⁹⁸Zr in the d5/2–s1/2–d3/2–g7/2 shell model with a quadrupole force

⁹⁸Zr is modelled as eight neutrons outside an inert ⁹⁰Zr core, in the finite basis of the orbits 1d5/2, 2s1/2, 1d3/2 and 0g7/2 at ε = 0, 1.2, 2 and 2.2 MeV. They interact only through the force −0.02 MeV·(r₁r₂/b²)² P₂(cos θ₁₂) between distinct nucleons, for oscillator orbitals of length b. Bound the ground-state energy E, the lowest of 12,022 levels.

Bounds are rounded outwards (lower ones down, upper ones up). Gaps come from the printed numbers.

Some diagonal elements of the interaction V, in MeV:
d5/2–d5/2, J = 0, 2, 4: −0.138, −0.014, 0.069
d5/2–s1/2, J = 2, 3: −0.022, 0.112
d5/2–d3/2, J = 1…4: −0.086, −0.009, 0.099, −0.020
s1/2–s1/2, J = 0: 0
s1/2–d3/2, J = 1, 2: 0.112, 0.022
d3/2–d3/2, J = 0, 2: −0.121, 0.073
Between J = 0 pairs in d5/2, s1/2, d3/2, g7/2, V ≈ [−0.138, −0.194, −0.042, −0.012; −0.194, 0, −0.158, 0; −0.042, −0.158, −0.121, −0.131; −0.012, 0, −0.131, −0.144].

Average over all determinants of (d5/2)⁶ (s1/2)². Pair counts times means of the unrounded V are 15·0.0277 for d5/2–d5/2 and 12·0.0560 for d5/2–s1/2, with a mean of 0 for the other pair. With Σε = 2.4, this centroid gives E ≤ 3.49.

H is the sum over 28 pairs of V + (ε₁ + ε₂)/7, whose lowest eigenvalues are at least −0.222 (J = 0), −0.106 (J = 2), 0.031 (J = 4) and 0.091 (J = 2). So E ≥ 28·(−0.222) ≥ −6.22. By Yang's bound one pair state holds at most 8·14/(2·20) = 14/5 pairs, so filling the multiplets gives E ≥ (14/5)·(−0.222) + 14·(−0.106) + (56/5)·0.031 ≥ −1.76.

Minimizing ⟨H⟩ over two-body density matrices that obey necessary conditions gives a lower bound. Coupled to good angular momentum, the matrix has 94 entries. D, Q and G require ⟨O†O⟩ ≥ 0 for O = aa, a†a† and a†a, and T1 and T2 require ⟨O†O + OO†⟩ ≥ 0 for a†a†a† and a†a†a, in blocks labelled by the rank of O. Where a row's optimum clearly violates a block not yet imposed, one is named.
conditions | blocks, largest size | E ≥ | gap | violated eigenvalue | time
D | 7, 8 | −6.1999 | 2545% | G(1): −6.8 | 30 ms
DQ | 14, 8 | −0.3899 | 1012% | G(1): −3.0 | 60 ms
DG | 15, 13 | 3.4381 | 1.6% | Q(0): −0.0022 | 0.1 s
DQG | 22, 13 | 3.4406 | 0.92% | – | 0.1 s
+T1 | 31, 28 | 3.4427 | 0.37% | – | 0.3 s
+T2 | 41, 89 | 3.4435 | 0.16% | – | 3 s
From above, Hartree–Fock (70 ms) gives 3.4869, seniority 0 (20 states, 20 ms) gives 3.4581 and diagonalization (12,022 states, 0.9 s) gives 3.4441. So 3.4435 ≤ E ≤ 3.4441 MeV, with the lower bound from the +T2 row, whose own certificate isn't printed. Gaps to that upper bound are shares of 0.379 MeV, the depth of V's lowest eigenvalue.

Of DQG's 8 G blocks, these matter most. Listed, from unrounded values, are the lowest eigenvalue at the DQ optimum, the MeV lost if the block is dropped, its squares' value in the trial state, and the main transitions in its leading square.
block | eigenvalue | loss | value | transitions
(2) | −3.00 | 0.035 | 0.001 | 51% d3/2→d5/2, 18% s1/2→d5/2, 14% g7/2→d5/2
(1) | −3.00 | 0.0051 | <0.001 | 52% d5/2→d5/2, 26% g7/2→g7/2, 18% d3/2→d3/2

The orbits' occupations (uncertified), and the number of pairs in the fullest J = 0 state, with I the total spin:
optimum | d5/2 | s1/2 | d3/2 | g7/2 | pairs | ⟨I²⟩
DQ | 3.00 | 1.00 | 2.00 | 2.00 | 28.00 | −396.0
DQG | 5.99 | 1.93 | 0.07 | 0.005 | 1.01 | 0.01
+T1 | 5.99 | 1.94 | 0.07 | 0.003 | 1.00 | 0.005
+T2 | 5.99 | 1.94 | 0.07 | 0.003 | 1.00 | 0.0
Hartree–Fock | 6.00 | 2.00 | 0 | 0 | 1.00 | 0
seniority 0 | 6.00 | 1.94 | 0.06 | <0.001 | 1.01 | 0
diagonalization | 5.99 | 1.94 | 0.07 | 0.002 | 1.00 | 0

Neighbouring nuclei, with the same H, have these two lower bounds and upper bound:
nucleus | DQG | +T2 | E ≤
⁹⁶Zr | 0.37 | 0.38 | 0.39
⁹⁷Zr | 1.90 | 1.91 | 1.92
⁹⁸Zr | 3.44 | 3.44 | 3.45
⁹⁹Zr | 5.47 | 5.52 | 5.58
¹⁰⁰Zr | 7.42 | 7.47 | 7.50
Removing a neutron from ⁹⁸Zr changes E by −1.54 to −1.52 MeV. E(⁹⁷Zr) + E(⁹⁹Zr) − 2E(⁹⁸Zr) is between 0.53 and 0.62, so ⁹⁸Zr lies below its neighbours' mean.